A one-dimensional cluster A₃B₂ with contact forces

The real line holds three bosons A of mass 4 and two bosons B of mass 1. H = Σpᵢ²/2mᵢ + Σgᵢⱼδ(xᵢ − xⱼ) over ten pairs (ħ = 1), where g(AA) = −2, g(AB) = −4 and g(BB) = −1. Is A₃B₂ stable, and where is the bottom E of its spectrum?

Decimal bounds, including those on the margin of stability, are rounded outwards (lower ones down, upper ones up). Percentages come from the printed bounds.

A pair of reduced mass μ has the cusp exp(−κ|x|), with κ = −μg: κ(AA) = 2 × 2 = 4, κ(AB) = 4 × 4/5 = 16/5 and κ(BB) = 1 × 1/2 = 1/2. So A₂ is bound at −½ × 4 × 2 = −4, AB is bound at −½ × 16/5 × 4 = −32/5 and B₂ is bound at −½ × 1/2 × 1 = −1/4.

Hall–Post: the internal kinetic energy is the sum of the pairs' relative ones with weights (mᵢ + mⱼ)/14, and each weight divides that pair's energy. That gives E ≥ −3 × 4/(4/7) − 6 × (32/5)/(5/14) − (1/4)/(1/7) = −13027/100 = −130.2700.

Barta: E is at least the least Hψ/ψ of any positive ψ. The product ψ of the ten cusps cancels every δ, and decays in each gap at the rate a = Σκ of the pairs spanning it. With vᵢ = −∂ᵢ ln ψ/mᵢ, the six orderings up to reflection have
ordering | a | v | Hψ/ψ = −Σ½mv² | probability
AAABB | 72/5, 104/5, 96/5, 101/10 | −18/5, −8/5, 2/5, 91/10, 101/10 | −648/25 − 128/25 − 8/25 − 8281/200 − 10201/200 = −12377/100 | 0.1880
AABAB | 72/5, 104/5, 181/10, 101/10 | −18/5, −8/5, 27/10, 2, 101/10 | −648/25 − 128/25 − 729/200 − 8 − 10201/200 = −9369/100 | 0.1994
AABBA | 72/5, 104/5, 181/10, 72/5 | −18/5, −8/5, 27/10, 37/10, 18/5 | −648/25 − 128/25 − 729/200 − 1369/200 − 648/25 = −1349/20 | 0.1398
ABAAB | 72/5, 181/10, 181/10, 101/10 | −18/5, −37/10, 0, 2, 101/10 | −648/25 − 1369/200 − 8 − 10201/200 = −9177/100 | 0.2291
ABABA | 72/5, 181/10, 181/10, 72/5 | −18/5, −37/10, 0, 37/10, 18/5 | −648/25 − 1369/200 − 1369/200 − 648/25 = −6553/100 | 0.0804
BAAAB | 101/10, 181/10, 181/10, 101/10 | −101/10, −2, 0, 2, 101/10 | −10201/200 − 8 − 8 − 10201/200 = −11801/100 | 0.1633
The least value, in AAABB, proves E ≥ −12377/100 = −123.7700. The probabilities go as 1/Πa, halved for ABABA and BAAAB with no separate mirror image, and averaging with their unrounded values gives E ≤ −96.9439.

The v need not be a gradient. Squaring ∂ᵢ + mᵢvᵢ proves E ≥ −max Σ½mv² whenever the separation speeds of two neighbours, before and after their exchange, add up to at least −2g: 4 for AA, 8 for AB and 2 for BB. The optimum rounds to this, with v reversed and negated in mirror images.
ordering | v | Σ½mv²
AAABB | −3.41, −1.41, 0.59, 7.94, 8.94 | 99.4122
AABAB | −3.87, −1.87, 2.2, 2.85, 9.35 | 99.32385
AABBA | −4.15, −2.15, 2.36, 3.36, 4.86 | 99.3588
ABAAB | −4.35, −3.48, 0.45, 2.45, 9.27 | 99.27665
ABABA | −4.67, −3.49, 0, 3.49, 4.67 | 99.4157
BAAAB | −9.13, −2, 0, 2, 9.13 | 99.3569
In AAABB, for instance, AA has 2 × 2 = 4, AB has 7.35 + 0.65 = 8 with AABAB and BB has 2 × 1 = 2. Hence E ≥ −99.4157.

For an upper bound, let the rate in a gap depend freely on the two groups that it separates: a = 15.8 for A–A₂B₂, 9.3 for B–A₃B, 21.7 for A₂–AB₂, 19.2 for AB–A₂B and 17.7 for B₂–A₃.
ordering | probability, rounded to sum to 1 | v | Σ½mv² | contacts Σga
AAABB | 0.2128 | −3.95, −1.475, 1, 8.4, 9.3 | 116.1 | −31.6 − 43.4 − 70.8 − 9.3 = −155.1
AABAB | 0.1962 | −3.95, −1.475, 2.5, 2.475, 9.3 | 94.18 | −31.6 − 86.8 − 76.8 − 37.2 = −232.4
AABBA | 0.1155 | −3.95, −1.475, 2.5, 3.4, 3.95 | 75.67 | −31.6 − 86.8 − 19.2 − 63.2 = −200.8
ABAAB | 0.2218 | −3.95, −3.4, 0, 2.475, 9.3 | 92.48 | −63.2 − 76.8 − 38.4 − 37.2 = −215.6
ABABA | 0.0653 | −3.95, −3.4, 0, 3.4, 3.95 | 73.97 | −63.2 − 76.8 − 76.8 − 63.2 = −280
BAAAB | 0.1884 | −9.3, −2.475, 0, 2.475, 9.3 | 111.0 | −37.2 − 38.4 − 38.4 − 37.2 = −151.2
The unrounded entries give E ≤ −98.2064, and sums of 3, 8 and 24 such functions, with identical particles told apart and then symmetrized, give −98.3745, −98.5225 and −98.5748 (5.4 s).

Against E ≤ −98.5748, relative gaps are 32% for Hall–Post, 26% for Barta and 0.79% for the unrounded v, whose bound is −99.3498 (10 ms). Uncertified, the optimum's multipliers (and the trial state) give probability 0.240 (0.222) to AAABB, 0.214 (0.221) to ABAAB and 0.195 (0.198) to AABAB, the trial state's three likeliest orderings, while ⟨δ⟩ is 7.85 (8.04) for AA, 6.14 (6.02) for AB and 4.28 (4.22) for BB.

The same bound on the fragments gives thresholds of at least −54.3796 for B + A₃B, at least −46.6963 for A + A₂B₂, at least −29.6854 for AB + A₂B, at least −18.7354 for A₂ + AB₂ and −65/4 for B₂ + A₃. So A₃B₂ is stable, by at least 44.1952, or about 45% of |E|.